Ground-state conditions that use the Hamiltonian: one B–C σ bond and one C=S bond of the cation B[C+]=S

The cation CH₂BS⁺ (SMILES B[C+]=S). Bond lengths in Å: B–C 1.49; C–S 1.51. We keep 6 electrons in 6 delocalized RHF/cc-pVDZ orbitals, named by their main parts, and freeze the other 22. Filled in the mean field: 1 = σ(C–S) + σ(B–C), 2 = σ(C–S) − σ(B–C), 3 = π(C–S). Empty: 4 = π*(C–S), 5 = σ*(C–S) − σ*(B–C), 6 = σ*(C–S) + σ*(B–C).

H = Σ h_pq E_pq + ½ Σ (pq|rs)(E_pq E_rs − δ_qr E_ps), where E_pq = a_p†a_q + b_p†b_q, and a and b annihilate up and down electrons. Our bounds are for this finite model, defined by these rounded integrals, with h_pq = h_qp, (pq|rs) = (qp|rs) = (rs|pq) and all others zero. Repulsion integrals under 15 were replaced by their mean field. All energies are in millihartree.
h11 = −3698, h22 = −3234, h33 = −2710, h44 = −2648, h55 = −2252, h66 = −2031, h12 = −130, h15 = −229, h16 = −36, h25 = 132, h26 = −375, h34 = −318, h56 = −215
(11|11) = 640, (11|22) = 483, (11|33) = 456, (11|44) = 491, (11|55) = 476, (11|66) = 467, (22|22) = 637, (22|33) = 346, (22|44) = 459, (22|55) = 434, (22|66) = 540, (33|33) = 439, (33|44) = 409, (33|55) = 382, (33|66) = 342, (44|44) = 489, (44|55) = 418, (44|66) = 434, (55|55) = 416, (55|66) = 421, (66|66) = 512
(12|12) = 89, (13|13) = 59, (14|14) = 47, (15|15) = 78, (16|16) = 35, (24|24) = 26, (25|25) = 46, (26|26) = 105, (34|34) = 107, (35|35) = 24, (45|45) = 42, (46|46) = 17, (56|56) = 98
(11|12) = 83, (11|15) = 68, (11|16) = 36, (11|25) = −41, (11|26) = 97, (11|34) = 75, (11|56) = 88, (22|12) = −71, (22|15) = 66, (22|25) = 26, (22|26) = 101, (22|34) = 110, (22|56) = −57, (33|12) = 59, (33|25) = −48, (33|26) = 40, (33|34) = −16, (33|56) = 80, (44|15) = 74, (44|25) = −29, (44|26) = 96, (44|34) = 77, (44|56) = 34, (55|12) = 25, (55|15) = 36, (55|25) = −15, (55|26) = 49, (55|34) = 42, (55|56) = 34, (66|12) = −30, (66|15) = 66, (66|16) = 22, (66|25) = 18, (66|26) = 89, (66|34) = 88, (66|56) = −26
(12|15) = −19, (12|25) = −30, (12|34) = −36, (12|56) = 77, (13|14) = 35, (13|24) = −18, (13|45) = 42, (14|24) = −21, (14|35) = 22, (14|45) = 37, (15|16) = 32, (15|26) = 61, (15|34) = 71, (16|25) = 21, (16|34) = 26, (24|45) = −21, (25|26) = −26, (25|34) = 17, (25|56) = −48, (26|34) = 54, (26|56) = 20, (34|56) = −36

We want to raise a lower bound on the energy E of the lowest singlet by using that it is an eigenstate, and not just any state. The variational 2-RDM (two-electron reduced density matrix) lower bound, or bootstrap, is a semidefinite program. Its unknowns are the one- and two-body moments (expectation values), and it minimizes ⟨H⟩ under conditions that the true state meets. The moments that it finds, the minimizer, need not be those of any state. They can be taken real, and averaged over spin rotations and the changes of orbitals' signs that leave H unchanged. They obey the sum rules ⟨N⟩ = 6, ⟨E_pq N⟩ = 6⟨E_pq⟩ and ⟨S²⟩ = 0, with ⟨b_p†a_q S₊⟩ = 0 since S₊ = Σ a_p†b_p annihilates a singlet. The usual conditions are ⟨O†O⟩ ≥ 0 for every O that removes two electrons (the P condition), adds two (Q) or moves one (G), and each splits into a singlet and a triplet block by the spin of O. We first tried the removal, attachment and spin-flip conditions below on top of P, Q and G, with thresholds just under the exact ones, but together they closed under 1% of the gap. So, to give them more to do, we start with Q alone. At each step we try further conditions, going on to larger ones, up to a limit, if none gains much. We shortlist them by their results, and from that list keep the cheapest that gains at least half as much as the best.

For orbital 1, say, α1 = a1†a1, β1 = b1†b1, α1′ = 1 − α1, n1 = E11, m1 = 2 − n1, S1 is its spin, and z1, s1 and d1 project on zero, single and double occupation. A configuration lists the number of electrons in each orbital. The upper bound comes from a trial state, here the lowest singlet eigenvector, at −12772.735. Its main configurations, with their weights rounded down, are 222000 96.1%, 220200 1.8%, 121110 0.55%, 221100 0.33%, 211101 0.27%, 202002 0.17%. Numbers are computed in floating point unless they are called proved. Proved bounds are rounded outwards. Unproved energies and gains can be off by 1 in their last digit, as we round them so that they add up. Working uses the printed numbers, an expectation value given without working uses the unrounded moments, and a 0 may be a small number rounded.

If O takes the state into sectors whose energies are all at least E + Δ, then ⟨O†[H, O]⟩ ≥ Δ⟨O†O⟩. With O a combination of single annihilators (removal) or creators (attachment), this is a matrix condition on the two-body moments, as in the extended Koopmans theorem. For spin flips, O is a combination of the a_p†b_q, and we add the same inequality for O†, which cancels the three-body terms.

We need proved thresholds Δ. The trial state proves E ≤ −12772.734, and P, Q and G prove these bounds on the neighbouring sectors, all rounded outwards.
Removing an electron gives a doublet, at least −12039.144. So removal energies are at least −12039.144 − (−12772.734) ≥ 733.
Adding an electron gives a doublet, at least −12894.452. So attachment energies are at least −12894.452 − (−12772.734) ≥ −122.
Flipping a spin gives a triplet, at least −12560.680. So spin-flip energies are at least −12560.680 − (−12772.734) ≥ 212.

Step 1. Q alone gives −14772.505, which leaves a gap of 1999.770. We show a few of the moments, rounded, in units of 10⁻³. We mostly pick ones that differ a lot from the trial state's, or that a test below depends on.
moment | meaning | trial state | minimizer
d4 | π*(C–S) doubly occupied | 20 | 1000
n4 | electrons in π*(C–S) | 52 | 1997
n6 | electrons in orbital 6 | 10 | −954
S5·S6 | spin correlation of orbital 5 and orbital 6 | −1 | 1663
E65 | an electron from orbital 5 to orbital 6 | 2 | 12
E65² | a pair from orbital 5 to orbital 6 | 3 | −5159
E65n6 | an electron from orbital 5 to orbital 6, times electrons in orbital 6 | −1 | 1942
Against the trial state, the minimizer changes the terms of H that move no electrons by −1137.49. Among the others, it saves most on moving a pair from orbital 5 to orbital 6 (−505.82), then an electron from orbital 5 to orbital 6 (−226.93).
With K = n4 + n5 + n6 electrons excited, ⟨K(K − 1)⟩/⟨K⟩ would be 1 for double excitations alone. It is 1.00 in the trial state and 3.16 in the minimizer, whose excitations come in larger bunches.

The largest Δ at which each condition holds in the trial state is 751 for removal, −107 for attachment and 225 for spin flips, and in the minimizer 405, 473 and −13. That leaves out the eigenvectors of the right-hand side's matrix with eigenvalues under 0.0001.

At each step we search separately for broken removal, attachment and spin-flip inequalities, and reserve up to two numbered tests for them in this step, and up to one in each later step, even if other kinds of test promise more. To find the other numbered tests, we scan thousands of simple inequalities at the minimizer, and pick a few that it breaks, favouring short ones with a large estimated gain.

(1) This tests the energy of flipping a spin in orbitals 5 and 6, with O = a5†b5 + a5†b6 + a6†b5. We write out the commutator's largest terms, with the moments as plain numbers, and add the others last.
⟨[O†, [H, O]]⟩ = ⟨344 n5 − 344 n6 − 141 E65n6 + (356/3) S5·S6 + 26 E65² + 62.5 n4n5 − 62.5 n4n6 + …⟩ = 344(−0.9629) − 344(−0.9538) − 141(1.9416) + (356/3)(1.6626) + 26(−5.1586) + 62.5(−1.9312) − 62.5(−1.9087) + 296.43 ≈ 81.3
⟨O†O + OO†⟩ = ⟨2 n5 + n6 − 2 d5 − n5n6 + (4/3) S5·S6 + 2 E65 − 4 n5E65 − 2 E65²⟩ = 14.4088
With Δ = 212, ⟨[O†, [H, O]]⟩ − Δ⟨O†O + OO†⟩ = 81.3 − 212(14.4088) ≈ −2973.37, which is impossible. The trial state gives 31.17.

(2) This tests the energy of removing an electron from π*(C–S), with O = b4.
⟨O†[H, O]⟩ = ⟨−489 d4 − 212.75 n4n6 − 198.5 n4n5 + 55 n4 − 96 E62n4 + 223 m2n4 + 233.75 m1n4 + …⟩ = −489(1) − 212.75(−1.9087) − 198.5(−1.9312) + 55(1.9972) − 96(0.435) + 223(0.0992) + 233.75(0.0589) + 0.89 ≈ 405.28
⟨O†O⟩ = ⟨½ n4⟩ = 0.9986
With Δ = 733, ⟨O†[H, O]⟩ − Δ⟨O†O⟩ = 405.28 − 733(0.9986) ≈ −326.69, which is impossible. The trial state gives 16.06.

(3) X = α2′ + α5 − α6 takes integer values, so X(X − 1) ≥ 0.
⟨½X(X − 1)⟩ = ⟨α6 + α2′α5 − α2′α6 − α5α6⟩ = −477 + 8 − 18 − 985 = −1472, which is impossible. The trial state gives 2.

Erdahl's T1 condition is ⟨O†O + OO†⟩ ≥ 0 for any sum O of products of three annihilators. The three-body terms cancel. T2 is like T1, but for products of a creator followed by two annihilators. Braces limit O to some orbitals. Three sets in braces give the orbitals for each of O's three factors.
A condition's cost is its number of Lagrange multipliers: one for an equation or inequality, and r(r + 1)/2 for each spin block with r rows, which makes 2034 for P, Q and G. Its least eigenvalue is that of its matrix at the current minimizer, in the moments' units, with a row for each distinct product of operators. Its gain is the rise in the bound when we add it and solve again.
To search for good orbitals for a type of condition, we estimate the gains of many choices, solve with up to three of the most promising, and list the best. Other candidates may just take the orbitals of a numbered test. In all we solve with 15 conditions, and list 12.
condition | cost | least eigenvalue | gain
(2) alone | 1 | – | 498.375
(3) alone | 1 | – | 736.432
(1) alone | 1 | – | 313.523
removal energies ≥ 733 | 21 | – | 513.687
attachment energies ≥ −122 | 21 | – | 0.000
T1 on {1,5,6} | 37 | −1982 | 1162.240
triplet P | 120 | −499 | 1307.063
T2 on {5,6}†{3,6}{5,6} | 126 | −5879 | 1497.951
singlet P | 231 | −1972 | 1691.285
spin-flip energies ≥ 212 | 666 | – | 504.933
singlet G | 666 | −5942 | 1987.716
triplet G | 666 | −2971 | 1853.803
We keep T1 on {1,5,6}, and the gap falls to 837.530.

Step 2.
moment | meaning | trial state | minimizer
m1 | holes in orbital 1 | 12 | 328
n4 | electrons in π*(C–S) | 52 | 1544
n5n6 | electrons in orbital 5 times electrons in orbital 6 | 3 | 1576
S5·S6 | spin correlation of orbital 5 and orbital 6 | −1 | 431
E62 | an electron from orbital 2 to orbital 6 | −17 | −194
⟨K(K − 1)⟩/⟨K⟩ is 2.08, against 1.00 in the trial state.

(4) This tests the energy of adding an electron to orbital 1, with O = a1†.
⟨O†[H, O]⟩ = ⟨−664 m1 − 640 z1 + 233.75 m1n4 + 218.5 m1n5 + 224.75 m1n6 + 88 E65m1 − 39 E51² + …⟩ = −664(0.3278) − 640(0.2773) + 233.75(0.6545) + 218.5(0.5393) + 224.75(−0.2348) + 88(0.2956) − 39(−0.4893) + 32.17 ≈ −99.81
⟨O†O⟩ = ⟨½ m1⟩ = 0.1639
With Δ = −122, ⟨O†[H, O]⟩ − Δ⟨O†O⟩ = −99.81 + 122(0.1639) ≈ −79.81, which is impossible. The trial state gives 6.64.

(5) An orbital that is empty or doubly occupied acts as a spin ½ (Anderson's pseudospin), which adding a pair flips. W = ¼[(n5 − 1)(n6 − 1) − (E56² + E65²)] is a product of the pseudospins of orbitals 5 and 6. It is ¼ or −¾ if neither is singly occupied, and otherwise 0. So W ≤ ¼(1 − s6).
⟨¼(1 − s6) − W⟩ = ⟨¼ n5 + ½ d6 − ¼ n5n6 + ½ E65²⟩ = ¼(23) + ½(−166) − ¼(1576) + ½(−231) ≈ −587, which is impossible. The trial state gives 5.

The stability condition is ⟨[O†, [H, O]]⟩ ≥ 0 for every combination O of the E_pq, which keeps N and S and so can't lower the energy.
We solve with 17 conditions, and list 12. From a long list like this one we also drop some at random, but never the best of all.
condition | cost | least eigenvalue | gain
(4) alone | 1 | – | 43.226
(5) alone | 1 | – | 99.900
T2 on {6}†{5,6}{5,6} | 11 | −999 | 264.219
removal energies ≥ 733 | 21 | – | 45.084
attachment energies ≥ −122 | 21 | – | 54.865
(5) for every choice of orbitals | 30 | – | 112.039
triplet P | 120 | −495 | 463.305
singlet P | 231 | −667 | 541.018
singlet G | 666 | −1644 | 825.764
stability condition | 666 | – | 0.335
triplet G | 666 | −796 | 693.781
spin-flip energies ≥ 212 | 666 | – | 178.436
The last addition has cut the gain of removal energies ≥ 733 from 513.687 to 45.084. We keep triplet P, and the gap falls to 374.225.

Step 3.
moment | meaning | trial state | minimizer
d4 | π*(C–S) doubly occupied | 20 | 978
n4n5 | electrons in π*(C–S) times electrons in orbital 5 | 7 | −805
S4·S5 | spin correlation of π*(C–S) and orbital 5 | −3 | 692
S4·S6 | spin correlation of π*(C–S) and orbital 6 | 0 | 696
E54² | a pair from π*(C–S) to orbital 5 | 7 | −2783
⟨K(K − 1)⟩/⟨K⟩ is 3.06, against 1.00 in the trial state.

(6) This tests the energy of flipping a spin in π*(C–S) and orbital 5, with O = a4†b5 + a5†b4.
⟨[O†, [H, O]]⟩ = ⟨69 E54² − 142 d4 − 83 E43² − 81 E65² + (298/3) S4·S6 + 83 E53² + 81 E64² + …⟩ = 69(−2.7834) − 142(0.9778) − 83(−0.8778) − 81(−0.8574) + (298/3)(0.6963) + 83(0.6366) + 81(−0.5348) + 370.79 ≈ 260.88
⟨O†O + OO†⟩ = ⟨n4 + n5 − n4n5 + (4/3) S4·S5 − 2 E54²⟩ = 7.5067
With Δ = 212, ⟨[O†, [H, O]]⟩ − Δ⟨O†O + OO†⟩ = 260.88 − 212(7.5067) ≈ −1330.54, which is impossible. The trial state gives 35.42.

(7) Let T = S1 + S2 + S4, the spin of orbitals 1, 2 and 4, and X = s2 − s1 − s4. If just 2 is singly occupied, X = 1 and a spin is left over, so T² ≥ ¾. Otherwise X ≤ 0. So T² ≥ ¾X.
⟨T² − ¾X⟩ = ⟨(3/2) s1 + (3/2) s4 + 2 S1·S2 + 2 S1·S4 + 2 S2·S4⟩ = (3/2)(21) + (3/2)(−1814) + 2(−4) + 2(1) + 2(2) = −2691.5, which is impossible. The trial state gives 33.

We can ask that a few orbitals have a positive reduced density matrix, with only the electron numbers and spins that the other orbitals can complete. Its higher moments are new unknowns, shared with any other condition on those orbitals. A density matrix has a row for each allowed state. Higher moments are chosen to make the least eigenvalue as large as possible, even where kept conditions share them.
We solve with 14 conditions, and list 11.
condition | cost | least eigenvalue | gain
(6) alone | 1 | – | 57.349
removal energies ≥ 733 | 21 | – | 0.000
attachment energies ≥ −122 | 21 | – | 0.000
T2 on {4}†{4}{1,2,5} | 27 | −1833 | 109.537
T1 on {3,4,5} | 37 | −937 | 141.814
(7) for every choice of orbitals | 60 | – | 104.088
density matrix of {1,2,4} | 105 | −57 | 102.280
singlet P | 231 | −913 | 240.757
spin-flip energies ≥ 212 | 666 | – | 175.005
triplet G | 666 | −1397 | 241.700
singlet G | 666 | −1880 | 364.409
We keep singlet P, and the gap falls to 133.468.

Step 4.
moment | meaning | trial state | minimizer
m2n4 | holes in orbital 2 times electrons in π*(C–S) | 6 | 144
m3n6 | holes in π(C–S) times electrons in orbital 6 | 4 | 142
E43² | a pair from π(C–S) to π*(C–S) | −266 | −406
E51E43 | electrons from orbital 1 to orbital 5 and from π(C–S) to π*(C–S) | −128 | −691
E62E43 | electrons from orbital 2 to orbital 6 and from π(C–S) to π*(C–S) | −105 | −704
Against the trial state, the minimizer changes the terms of H that move no electrons by +149.68. Among the others, it saves most on moving two electrons from orbital 2 and π(C–S) to π*(C–S) and orbital 6 (−64.70), then two electrons from orbital 1 and π(C–S) to π*(C–S) and orbital 5 (−63.26), then two electrons from orbitals 1 and 2 to orbitals 5 and 6 (−53.24).
⟨K(K − 1)⟩/⟨K⟩ is 4.01, against 1.00 in the trial state.

(8) This tests the energy of flipping a spin in π(C–S) and π*(C–S), with O = −a3†b3 + a3†b4 + a4†b3.
⟨[O†, [H, O]]⟩ = ⟨626 + 285 E43 − 53 E51E43 − 310 n4 − 299 m3 − 57 E41E53 + 17 E43² + …⟩ = 626 + 285(0.1614) − 53(−0.6913) − 310(0.0966) − 299(0.097) − 57(0.3815) + 17(−0.4056) + (−8.46) ≈ 612.59
⟨O†O + OO†⟩ = ⟨2 − n4 − 2 z3 + m3n4 + (4/3) S3·S4 + 2 E43 − 4 E43m3 − 2 E43²⟩ = 3.2725
With Δ = 212, ⟨[O†, [H, O]]⟩ − Δ⟨O†O + OO†⟩ = 612.59 − 212(3.2725) = −81.18, which is impossible. The trial state gives 39.7. Mixing in 81.18/120.88 ≈ 67% of the trial state would repair it, so alone it can close at most that much of the gap.

(9) This tests the amplitude for moving a pair from π(C–S) to π*(C–S) with the T2 operators u = a3†a1a4, v = b2†a1b6, w = b4†a1b3 and x = b5†a1b1, writing (u,v) for ⟨u†v + vu†⟩.
(u,u) = ⟨α1α3′α4 + α1′α3α4′⟩ = ⟨α1′ − α1′α3′ − α1′α4 + α3′α4⟩ = 37 − 34 − 37 + 48 = 14
(v,v) = ⟨α1β2′β6 + α1′β2β6′⟩ = ⟨α1′ − α1′β2′ − α1′β6 + β2′β6⟩ = 37 − 28 − 20 + 34 = 23
(w,w) = ⟨α1β3β4′ + α1′β3′β4⟩ = ⟨1 − α1′ − β3′ − β4 + α1′β3′ + α1′β4 + β3′β4⟩ = 1000 − 37 − 49 − 48 + 30 + 36 + 48 = 980
(x,x) = ⟨α1β1β5′ + α1′β1′β5⟩ = ⟨1 − α1′ − β1′ − β5 + α1′β1′ + α1′β5 + β1′β5⟩ = 1000 − 37 − 37 − 37 + 30 + 32 + 33 = 984
(u,v) = ⟨a3†b6†b2a4⟩ = −1
(u,w) = ⟨a4†b4†b3a3⟩ = −203
(u,x) = ⟨a4†b5†b1a3⟩ = −167
(v,w) = ⟨−b4†b6†b3b2⟩ = −185
(v,x) = ⟨b5†b6†b2b1⟩ = −161
(w,x) = ⟨−b3†b5†b4b1⟩ = 0
For O = 4u + 3v + w + x, (O,O) = 16(14) + 9(23) + 980 + 984 + 24(−1) + 8(−203) + 8(−167) + 6(−185) + 6(−161) + 2(0) = −2665, which is impossible. The trial state gives 989. So alone it can close at most 2665/3654 ≈ 73% of the gap.

We solve with 14 conditions, and list 10.
condition | cost | least eigenvalue | gain
(8) alone | 1 | – | 3.749
(9) alone | 1 | – | 36.390
(9) with any coefficients | 10 | −103 | 42.848
removal energies ≥ 733 | 21 | – | 0.000
attachment energies ≥ −122 | 21 | – | 0.000
T1 on {1,3,4} | 37 | −30 | 10.852
T2 on {1,4}†{2}{3,5,6} | 99 | −95 | 24.005
singlet G | 666 | −474 | 126.201
spin-flip energies ≥ 212 | 666 | – | 4.336
triplet G | 666 | −16 | 5.899
We keep singlet G, and the gap falls to 7.267.

Step 5. The unit is now 10⁻⁴.
moment | meaning | trial state | minimizer
m1m2 | holes in orbital 1 times holes in orbital 2 | 22 | 133
m2n4 | holes in orbital 2 times electrons in π*(C–S) | 61 | 148
m3n5 | holes in π(C–S) times electrons in orbital 5 | 84 | 198
E62² | a pair from orbital 2 to orbital 6 | −847 | −1079
E21n4 | an electron from orbital 1 to orbital 2, times electrons in π*(C–S) | −8 | 43
⟨K(K − 1)⟩/⟨K⟩ is 1.63, against 1.00 in the trial state.

(10) This tests the amplitude for moving two electrons from orbitals 2 and 5 to orbitals 1 and 6 with the T1 operators u = a2b4a6, v = a1b4a6, w = a2b4a5 and x = a2a4b5.
(u,u) = ⟨α2β4α6 + α2′β4′α6′⟩ = ⟨α2′ − α2′β4 − α2′α6 + β4α6⟩ = 68 − 40 − 60 + 20 = −12, which is already impossible
(v,v) = ⟨α1β4α6 + α1′β4′α6′⟩ = ⟨α1′ − α1′β4 − α1′α6 + β4α6⟩ = 77 − 56 − 26 + 20 = 15
(w,w) = ⟨α2β4α5 + α2′β4′α5′⟩ = ⟨α2′ − α2′β4 − α2′α5 + β4α5⟩ = 68 − 40 − 34 + 57 = 51
(x,x) = ⟨α2α4β5 + α2′α4′β5′⟩ = ⟨α2′ − α2′α4 − α2′β5 + α4β5⟩ = 68 − 34 − 35 + 57 = 56
(u,v) = ⟨−a2†a1 + a2†a1β4 + a2†a1α6⟩ = −(−5) + 9 + (−5) = 9
(u,w) = ⟨−a6†a5α2′ + a6†a5β4⟩ = −(−6) + 6 = 12
(u,x) = ⟨−a6†b4†b5a4⟩ = −1
(v,w) = ⟨a1†a6†a5a2⟩ = −38
(v,x) = 0
(w,x) = ⟨−a4†b5†b4a5⟩ = −23
For O = 5u − 4v − 3w − x, (O,O) = 25(−12) + 16(15) + 9(51) + 56 − 40(9) − 30(12) − 10(−1) + 24(−38) + 8(0) + 6(−23) = −1305, which is impossible. The trial state gives 271.

T2′ extends T2 by letting each of its two squares add its own single annihilators, on any of the same orbitals, to O.
We solve with 31 conditions, and list 12.
condition | cost | least eigenvalue | gain
(10) with any coefficients | 10 | −25 | 0.661
removal energies ≥ 733 | 21 | – | 0.000
attachment energies ≥ −122 | 21 | – | 0.000
T1 on {4}{1,2}{5,6} | 46 | −29 | 1.402
T2′ on {1,2} | 81 | −31 | 0.310
T2 on {1,2}†{1,2}{5,6} | 172 | −41 | 1.379
T2′ on {1,2,6}†{1,2}{5,6} | 606 | −45 | 1.840
T2 on {1,2,4,6}†{1,2}{5,6} | 664 | −41 | 1.844
spin-flip energies ≥ 212 | 666 | – | 0.000
triplet G | 666 | −51 | 1.660
density matrix of {1,2,5,6} | 860 | −1.6 | 3.765
T1 on {1,2,4,5,6} | 875 | −33 | 3.184
We keep the density matrix of {1,2,5,6}, and the gap falls to 3.502.

How much does the threshold matter? The least removal energy, from the sectors' lowest eigenvalues, is 740.0. We impose the removal condition with several thresholds, valid or not.
Δ | bound at the start | with our other additions
683 | −14330.960 | −12776.237
733 | −14258.818 | −12776.237
755 | −14230.859 | −12776.117
770 | −14212.937 | −12770.851
850 | −14110.729 | over 100 above the trial state
From Δ = 770 on, a result lies above the trial state's −12772.735. So a threshold that is only guessed can give a false bound.

Our five additions cost 1914. Leaving out each addition in turn would lose 0.000, 0.006, 1.259, 92.109 and 3.765. So T1 on {1,5,6} could now be dropped. For comparison, P, Q and G leave 5.607 alone, or 0.072 with all of T2′.

For the conditions that we kept, the Lagrange multipliers write H as a constant plus terms with nonnegative expectation values (a sum-of-squares certificate, too long to print). Rounding them and the trial state, checking in exact arithmetic and rounding the result outwards proves −12776.238 ≤ E ≤ −12772.734.
Evaluating the certificate in the trial state shows where the remaining gap is, rounded so as to add up: 1.270 in Q, 0.011 in triplet P, 0.461 in singlet P, 1.459 in singlet G and 0.301 in the density matrix of {1,2,5,6}. The other condition has under 0.001.